Slowest relaxation of a stirred mixture of 4 species

N particles react by
2A ⇌ A + B, k = 1 forward, 3 back
A + B ⇌ A + D, k = 3 forward, 3 back
A + B ⇌ B + C, k = 6 forward, 9 back
A + B ⇌ 2D, k = 2 forward, 6 back
2B ⇌ 2D, k = 1 forward, 1 back
B + D ⇌ 2C, k = 12 forward, 3 back
B + D ⇌ C + D, k = 4 forward, 2 back
at rates k·nn′/N, or k·n(n − 1)/N for like reactants. Bound the master equation's least nonzero decay rate Δ, over all compositions, as N → ∞.

All bounds are rounded outwards (lower ones down, upper ones up). The percentage width comes from the printed bounds.

Write dp/dt = −Hp/N. Detailed balance holds at A:B:C:D = 3:1:2:1, so H is similar to a sum of positive terms hᵢⱼ, one for each pair of particles. Two particles: H = [[2,−3,0,0,0,0], [−2,14,−3,0,−9,−12], [0,−3,3,0,0,0], [0,0,0,2,0,−2], [0,−6,0,0,9,0], [0,−2,0,−2,0,14]] on AA,AB,AD,BB,BC,DD; H = [[16,−6,−2], [−12,6,0], [−4,0,2]] on BD,CC,CD; and H = 0 on any other pair. So a pair term has norm at most 22.003.

Upper bounds. The fractions obey a′ = −a² − 5ab + 9bc + 6d², b′ = a² − 8ab + 3ad − 2b² − 16bd + 3c² + 2cd + 8d², c′ = 6ab − 9bc + 28bd − 6c² − 2cd, d′ = 7ab − 3ad + 2b² − 12bd + 3c² − 14d². Near an equilibrium, linear observables are eigenfunctions up to an error of order 1/√N, so each nonzero eigenvalue x of the linearized dynamics is at least Δ. Its matrix is minus the Jacobian. For example, by composition A:B:C:D,
3:1:2:1 has [[11,−3,−9,−12], [−1,44,−14,−13], [−6,−28,35,−24], [−4,−13,−12,49]]/7, x(49x³ − 973x² + 5865x − 9643) = 0, so Δ ≤ 2.663.

Lower bounds. H² sums products of pair terms that coincide (≥ 0), share one particle (T) or are disjoint (R ≥ 0). If T + tR ≥ κH for n particles and some fixed t, averaging over the n-subsets of N particles gives T + tR(n − 3)/(N − 3) ≥ κH(N − 2)/(n − 2). For large N the left side is at most H², so Δ ≥ κ/(n − 2).

Lower bounds on Δ as n grows. Knabe's version uses only the n-particle gap ε and the pair term's norm, and the other columns are κ/(n − 2):
n | largest matrix | gap ε of H ≥ | Knabe (ε − 22.003)/(n − 2) | t = 0 | t = 1 | t = 100 | seconds
3 | 20 | 1.715 | none | fails (≈ −12) | fails (≈ −12) | fails (≈ −12) | 0.02
4 | 35 | 4.751 | none | fails (≈ −4.6) | fails (≈ −3.0) | 1.66 | 0.03
5 | 56 | 8.459 | none | fails (≈ −1.8) | fails (≈ −0.052) | 2.586 | 0.04
7 | 120 | 14.33 | none | fails (≈ −0.098) | 1.23 | 2.633 | 0.07
10 | 286 | 22.47 | 0.0583 | 0.764 | 1.83 | 2.646 | 0.4

So 2.646 ≤ Δ ≤ 2.663, a width of 0.64% of the upper bound. A worst state (uncertified) at n = 10, t = 100 has mean composition 44:15:28:13%, against 43:14:29:14% for the best equilibrium above.